Quantum free energy of an ion in a soft cubic cage at T = 1/2

With ħ and Boltzmann's constant 1, H = (p_x² + p_y² + p_z²)/2 + V on the whole of space, and V = (1/2)x² + (1/2)y² + (1/2)z² + (1/2)(x² + y² + z²)² + (1/4)x⁴ + (1/4)y⁴ + (1/4)z⁴. Bound F = −T ln Z, where Z = tr e^(−H/T).

Bounds are rounded outwards (lower ones down, upper ones up), and the gaps between them come from the printed numbers, unless stated otherwise.

Expanded, V = (3/4)x⁴ + x²y² + x²z² + (3/4)y⁴ + y²z² + (3/4)z⁴ + (1/2)x² + (1/2)y² + (1/2)z².

Take a Gaussian state centred at 0 with covariances [1/4, 0, 0; 0, 1/4, 0; 0, 0, 1/4] in position and [11/10, 0, 0; 0, 11/10, 0; 0, 0, 11/10] in momentum. By Wick, ⟨x⁴⟩ = 3/16, ⟨x²y²⟩ = 1/16, ⟨x²z²⟩ = 1/16, ⟨y⁴⟩ = 3/16, ⟨y²z²⟩ = 1/16, ⟨z⁴⟩ = 3/16, ⟨x²⟩ = 1/4, ⟨y²⟩ = 1/4 and ⟨z²⟩ = 1/4, so ⟨H⟩ = 33/20 + 9/64 + 1/16 + 1/16 + 9/64 + 1/16 + 9/64 + 1/8 + 1/8 + 1/8 = 843/320. The covariances' product has eigenvalues (n + ½)² = 11/40, 11/40, 11/40, and those Bose occupations give the entropy S = Σ[(n + 1)ln(n + 1) − n ln n] ≈ 0.3459. Any state has ⟨H⟩ − TS ≥ F (Gibbs–Bogoliubov), so F ≤ 2.4615.

Oscillator states |n,m,l⟩ of frequencies 2, 2 and 2 have ⟨H⟩ = (9/32)n² + (1/4)nm + (1/4)nl + (9/32)m² + (1/4)ml + (9/32)l² + (57/32)n + (57/32)m + (57/32)l + 159/64, whose lowest values are 2.484, 4.547, 4.547, 4.547, 6.859, 6.859, 6.859. By Peierls's inequality their Boltzmann factors sum to at most Z, so all those with n, m, l ≤ 9 together give F ≤ 2.4604.

From below, V = (3/2)x² + (3/2)y² + (3/2)z² − 31/72 + P with P = (1/2)(x² + y² + z² − 5/6)² + (1/4)(x² − 1/3)² + (1/4)(y² − 1/3)² + (1/4)(z² − 1/3)² ≥ 0. Dropping P lowers every level, and leaves a harmonic well with floor −31/72 and ω² = 3, 3, 3. The floor plus Σ T ln(2 sinh(ω/2T)), about −0.43056 + 0.85012 + 0.85012 + 0.85012, gives F ≥ 2.1198.

Another split, picked for its gap in a larger basis, is V = 5x² + 5y² + 5z² − 35/4 + P with P = (1/2)(x² + y² + z² − 4)² + (1/4)(x² − 1)² + (1/4)(y² − 1)² + (1/4)(z² − 1)². Now keep P, and let Π project on the harmonic well's states of few quanta. The levels of ΠHΠ bound F from above. Replacing P by the smaller PΠ(ΠPΠ)⁻¹ΠP (Bazley–Fox) bounds it from below, and changes only finitely many harmonic levels, so the rest sum exactly. Gaps are relative to the estimated mean energy above V's minimum, Δ ≈ 2.57.
quanta | states | F ≥ | F ≤ | gap/Δ | time
1 | 4 | 1.078 | 2.830 | 68% | <0.01 s
2 | 10 | 2.355 | 2.467 | 4.4% | 0.01 s
3 | 20 | 2.430 | 2.451 | 0.82% | 0.02 s
4 | 35 | 2.4378 | 2.4390 | 0.047% | 0.03 s
6 | 84 | 2.43807 | 2.43823 | 0.0062% | 0.08 s
8 | 165 | 2.4380960 | 2.4381018 | 0.00023% | 0.3 s
11 | 364 | 2.4380968 | 2.4380972 | 1.6×10⁻⁵% | 1 s
With 20 states the first levels lie in [2.45, 2.48], [4.46, 4.48], [4.46, 4.48], [4.46, 4.48], [6.20, 7.09], [6.20, 7.09], [6.20, 7.09]. With the first split, 84 states would leave an unrounded gap of 0.044% of Δ. That split's harmonic bound beats the first row's lower bound.

These are the bounds on F over a range of temperatures, with each simple method's parameters chosen anew.
T | harmonic: F ≥ | 364 states | Gaussian: F ≤ | Peierls: F ≤
1 | 1.628 | [2.056, 2.057] | 2.100 | 2.095
1/2 | 2.119 | [2.438, 2.439] | 2.462 | 2.461
1/4 | 2.166 | [2.465, 2.466] | 2.485 | 2.485
1/8 | 2.169 | [2.465, 2.466] | 2.485 | 2.485